Quantum Max Cut on a graph with 12 vertices and 15 edges

On 12 qubits, hᵢⱼ = (1 − SWAPᵢⱼ)/2 projects on a singlet. Bound the top eigenvalue λ of Σ hᵢⱼ over the 15 edges 1–2, 2–3, 3–4, 4–5, 4–7, 5–6, 5–12, 6–7, 7–8, 7–9, 8–9, 8–10, 9–10, 10–11, 11–12.

Bounds are rounded outwards (lower ones down, upper ones up). Percentages come from the printed bounds, and the share of λ that the matching achieves is rounded down.

Any state's score bounds λ from below. A maximum cut, {1,3,5,7,10,12} | {2,4,6,8,9,11}, misses 5–12, 8–9, and scores 13/2 as a product state. Singlets on the matching 1–2, 3–4, 5–6, 7–9, 8–10, 11–12 leave 1/4 on the other edges, and score 6 + 9/4 = 8.25.

From above, a star of d edges has Σh ≤ (d+1)/2, so the positive parts of 2⟨h⟩ − 1 form a fractional matching. Its dual, yᵢ + yⱼ ≥ 1 with y = 1 on {2,4} and 1/2 on {5…12} (0 elsewhere), gives λ ≤ (15 + 6)/2 = 10.5.

Squares of Hermitian operators are nonnegative, and expand by h² = h and {hᵢⱼ, hᵢₖ} = (hᵢⱼ + hᵢₖ − hⱼₖ)/2.
  (4 − 3h₁,₂ − 2h₂,₃)² = 16 − 12h₁,₂ − 9h₂,₃ − 3h₁,₃, weight 21
  (3 − 2(h₂,₃ + h₃,₄))² = 9 − 6(h₂,₃ + h₃,₄) − 2h₂,₄, weight 10
  (3 − 2h₃,₄ − (h₄,₅ + h₄,₇))² = 9 − 6h₃,₄ − 3.5(h₄,₅ + h₄,₇) − (h₃,₅ + h₃,₇) − 0.5h₅,₇, weight 32
  (7 − 2h₄,₅ − 4(h₅,₆ + h₅,₁₂))² = 49 − 16h₄,₅ − 28(h₅,₆ + h₅,₁₂) − 4(h₄,₆ + h₄,₁₂) − 8h₆,₁₂, weight 9
  (9 − 2h₄,₇ − 4(h₆,₇ + h₇,₈ + h₇,₉))² = 81 − 20h₄,₇ − 36(h₆,₇ + h₇,₈ + h₇,₉) − 4(h₄,₆ + h₄,₈ + h₄,₉) − 8(h₆,₈ + h₆,₉ + h₈,₉), weight 7
  (2 − (h₈,₁₀ + h₉,₁₀ + h₁₀,₁₁))² = 4 − 2(h₈,₁₀ + h₉,₁₀ + h₁₀,₁₁) − 0.5(h₈,₉ + h₈,₁₁ + h₉,₁₁), weight 36
  (4 − 2h₁₀,₁₁ − 3h₁₁,₁₂)² = 16 − 9h₁₀,₁₁ − 12h₁₁,₁₂ − 3h₁₀,₁₂, weight 20
  (3 − 2(h₈,₉ + h₈,₁₀ + h₉,₁₀))² = 9 − 6(h₈,₉ + h₈,₁₀ + h₉,₁₀), weight 30
The weighted sum is ≥ 0, with constant 21×16 + 10×9 + 32×9 + 9×49 + 7×81 + 36×4 + 20×16 + 30×9 = 2456. Dropping non-edges, each coefficient of −h should reach 252:
  1–2: 21×12 = 252
  2–3: 21×9 + 10×6 = 249, short by 3
  3–4: 10×6 + 32×6 = 252
  4–5: 32×3.5 + 9×16 = 256
  4–7: 32×3.5 + 7×20 = 252
  5–6: 9×28 = 252
  5–12: 9×28 = 252
  6–7: 7×36 = 252
  7–8, 7–9: 7×36 = 252
  8–9: 7×8 + 36×0.5 + 30×6 = 254
  8–10, 9–10: 36×2 + 30×6 = 252
  10–11: 36×2 + 20×9 = 252
  11–12: 20×12 = 240, short by 12
Since h ≤ 1, λ ≤ (2456 + 15)/252 < 9.8056.

Diagonalization certifies 9.17135 ≤ λ ≤ 9.17136. Measured from the lower end, the stars are 14% off and these squares 6.9%. At level k of a hierarchy, a semidefinite program finds the best sum of squares of degree-k polynomials in Paulis or swaps:
  Pauli level 1 (56 moments): λ ≤ 12.7806, 39% off
  swap level 1 (1136 moments, 0.5 s): λ ≤ 9.3189, 1.6% off
  Pauli level 2 (1136 moments, 1 s): λ ≤ 9.2072, 0.39% off
  swap level 1 plus products of two edges (2915 moments, 10 s): λ ≤ 9.17157, 0.0024% off

Uncertified ⟨h⟩ at swap level 1 (in brackets, the top eigenstate), for one edge of each symmetry class: 0.87 (0.90) on 1–2, 0.58 (0.56) on 2–3, 0.78 (0.78) on 3–4, 0.57 (0.56) on 4–5, 0.52 (0.51) on 4–7, 0.76 (0.83) on 5–6, 0.57 (0.42) on 5–12, 0.60 (0.50) on 6–7, 0.60 (0.67) on 7–8, 0.20 (0.00) on 8–9, 0.63 (0.73) on 8–10, 0.58 (0.41) on 10–11, 0.81 (0.93) on 11–12.

By the printed squares alone, the matching achieves 8.25/9.8056 ≥ 84.1% of λ.